Lehmann's bounds on three ¹Σ⁺ levels of Be₂H⁷⁺ (line with spacings R and 3R/2, R = 0.8 bohr)

Two electrons move in the continuum around fixed nuclei: H, Be(1) and Be(2) lie on a line in that order, with spacings R and 3R/2, where R = 0.8. In atomic units Ĥ = h₁ + h₂ + 1/r₁₂, with h = −∇²/2 − 1/r_H − 4/r_Be(1) − 4/r_Be(2). Energies omit the nuclear repulsion, 4/0.8 + 16/1.2 + 4/2 ≈ 20.333. The point group is C∞v, of whose rotations about the z axis only multiples of 45° are used to sort the states. In the sector ¹Σ⁺ (totally symmetric), the levels are E₀ ≤ E₁ ≤ …, with each multiplet counted once. Enclose the lowest few together.

Energy bounds are rounded outwards (lower ones and ρ down, upper ones up), and certified gaps are rounded up. Heights above E₀ and their percentages come from the printed bounds.

The states of h below −2.06 are counted by the eigenvalues above 1 of its Birman–Schwinger kernel. Expanding that in 1950 Sturmians, with a bound on the rest, shows that eigenvalue number 28 is at most 0.974, so there are only 27: 9×σ + 5×π + 3×δ + φ. Gaussian orbitals |i⟩ approximate those, and 3×π + 5×σ + δ more allow for correlation. Bounds on their residuals prove h ≥ Σ eᵢ|i⟩⟨i| − 2.06(1 − P), where P projects on all 40. These are the main ones used below, with their radius about the centre of charge, their mean inverse distance from each kind of centre (which shows where they sit) and their e:

orbital | √⟨r²⟩ | ⟨1/r_H⟩ | ⟨1/r_Be(1)⟩ | ⟨1/r_Be(2)⟩ | e
1σ | 0.630 | 1.09 | 3.41 | 1.35 | −12.751
2σ | 0.816 | 0.67 | 1.50 | 3.50 | −11.666
3σ | 1.10 | 1.47 | 1.33 | 1.07 | −5.935
4σ | 1.3 | 0.91 | 1.34 | 0.85 | −5.212
5σ | 1.7 | 0.53 | 0.67 | 1.13 | −4.448

Without repulsion a configuration has its bare energy, the sum of its e. A state with an electron outside P is only known to lie above −12.751 − 2.06 = −14.811, a ceiling on every bound from these orbitals. Bazley's projection restores part of the repulsion: by Cauchy–Schwarz, 1/r₁₂ is at least the operator that is (Q r₁₂ Q)⁻¹ on a set Q of configurations and 0 elsewhere, so that replacement lowers every level.

Alone in Q, a configuration is lifted by 1/⟨r₁₂⟩, which is less than its true ⟨1/r₁₂⟩, while the others stay at their bare energies. The lowest few are:

sector | configuration | bare | ⟨r₁₂⟩ | bare + 1/⟨r₁₂⟩ | ⟨1/r₁₂⟩
¹Σ⁺ | (1σ)² | −12.751 − 12.751 = −25.502 | 0.7275 | −24.13 | 2.03
¹Σ⁺ | 1σ 2σ | −12.751 − 11.666 = −24.417 | 0.8292 | −23.21 | 1.85
¹Σ⁺ | (2σ)² | −11.666 − 11.666 = −23.332 | 0.7742 | −22.04 | 2.06
¹Σ⁺ | 1σ 3σ | −12.751 − 5.935 = −18.686 | 1.036 | −17.72 | 1.35
¹Σ⁺ | 1σ 4σ | −12.751 − 5.212 = −17.963 | 1.283 | −17.18 | 1.13
¹Σ⁺ | 2σ 3σ | −11.666 − 5.935 = −17.601 | 1.312 | −16.84 | 1.13
¹Σ⁺ | 1σ 5σ | −12.751 − 4.448 = −17.199 | 1.772 | −16.63 | 0.735

That projection supplies a ρ ≤ Eₙ. Take the lowest n Ritz functions ψ of K correlated Gaussians, with upper bounds λ and residuals r = (Ĥ − λ)ψ. If their matrix of (Ĥ − x)(Ĥ − ρ) has k negative eigenvalues, then at least k levels lie between x and ρ, so Eₙ₋ₖ > x. That is Lehmann's bound. Even with half its kinetic energy, h is certified to stay above −23. So with T the electrons' kinetic energy and any s > 0, Ĥ + c ≥ (T + s)/2 for c = 46 + s/2. Dividing the product by Ĥ + c gives a weighted bound, in which (ρ + c)μ takes the place of ‖r‖² when x is near λ, for a certified μ ≥ 2⟨r|(T + s)⁻¹|r⟩. For comparison, "one by one" estimates the gap from applying that to single functions from the top down, each taking as its ρ the better of the result for the level above and Bazley's bound on it.

¹Σ⁺ has 14·15/2 (σ⊗σ) + 8·9/2 (π⊗π) + 4·5/2 (δ⊗δ) + 1·2/2 (φ⊗φ) = 152 configurations. With Q made from the lowest orbitals:

orbitals | size of Q | E₀ ≥ | E₁ ≥ | E₂ ≥ | E₃ ≥
1 | 1 | −24.417 | −24.128 | −23.332 | −18.686
2 | 3 | −24.119 | −22.928 | −21.700 | −18.686
3 | 6 | −24.105 | −22.919 | −21.659 | −17.963
5 | 7 | −24.099 | −22.917 | −21.657 | −17.963
7 | 16 | −24.080 | −22.837 | −21.612 | −17.667
12 | 25 | −24.078 | −22.828 | −21.585 | −17.647
18 | 47 | −24.069 | −22.815 | −21.580 | −17.618
27 | 67 | −24.068 | −22.807 | −21.573 | −17.617
33 | 101 | −24.047 | −22.781 | −21.516 | −17.534
40 | 152 | −24.011 | −22.645 | −21.382 | −17.516

Take n = 3, ρ = −17.516, s = 10 and c = 51. In brackets is each Ritz value's gap to its weighted lower bound, with both rounded outwards:

K | λ₀ | λ₁ | λ₂ | seconds
12 | −23.848 (1.146) | −22.304 (1.835) | −21.031 (2.399) | 0.5
24 | −23.926 (0.419) | −22.429 (0.446) | −21.160 (0.605) | 1.2
48 | −23.957 (0.058) | −22.455 (0.095) | −21.185 (0.117) | 2.6
96 | −23.9612 (0.0067) | −22.460 (0.013) | −21.1908 (0.0094) | 7.7
192 | −23.96174 (0.00054) | −22.46157 (0.00086) | −21.19122 (0.00096) | 25
384 | −23.961779 (0.000055) | −22.46161 (0.00011) | −21.19125 (0.00015) | 120

At K = 384, the certified gaps compare with the estimates from the matrix's diagonal alone:

level | ‖r‖²/(ρ − λ) | unweighted gap | μ(ρ + c)/(ρ − λ) | weighted gap | one by one
E₀ | 1.73/6.445779 ≈ 0.27 | 0.28 | 1.04×10⁻⁵·33.484/6.445779 ≈ 5.4×10⁻⁵ | 0.000055 | 0.00020
E₁ | 1.45/4.94561 ≈ 0.29 | 0.30 | 1.49×10⁻⁵·33.484/4.94561 ≈ 0.00010 | 0.00011 | 0.00035
E₂ | 1.64/3.67525 ≈ 0.45 | 0.45 | 1.47×10⁻⁵·33.484/3.67525 ≈ 0.00013 | 0.00015 | 0.00013

level | leading configurations (uncertified) | best enclosure | height above E₀
E₀ | (1σ)² 73%, 1σ 2σ 20% | [−23.961834, −23.961779] | —
E₁ | 1σ 2σ 70%, (1σ)² 24% | [−22.46172, −22.46161] | [1.500059, 1.500224] (±0.0055%)
E₂ | (2σ)² 88%, 1σ 2σ 8% | [−21.19140, −21.19125] | [2.770379, 2.770584] (±0.0037%)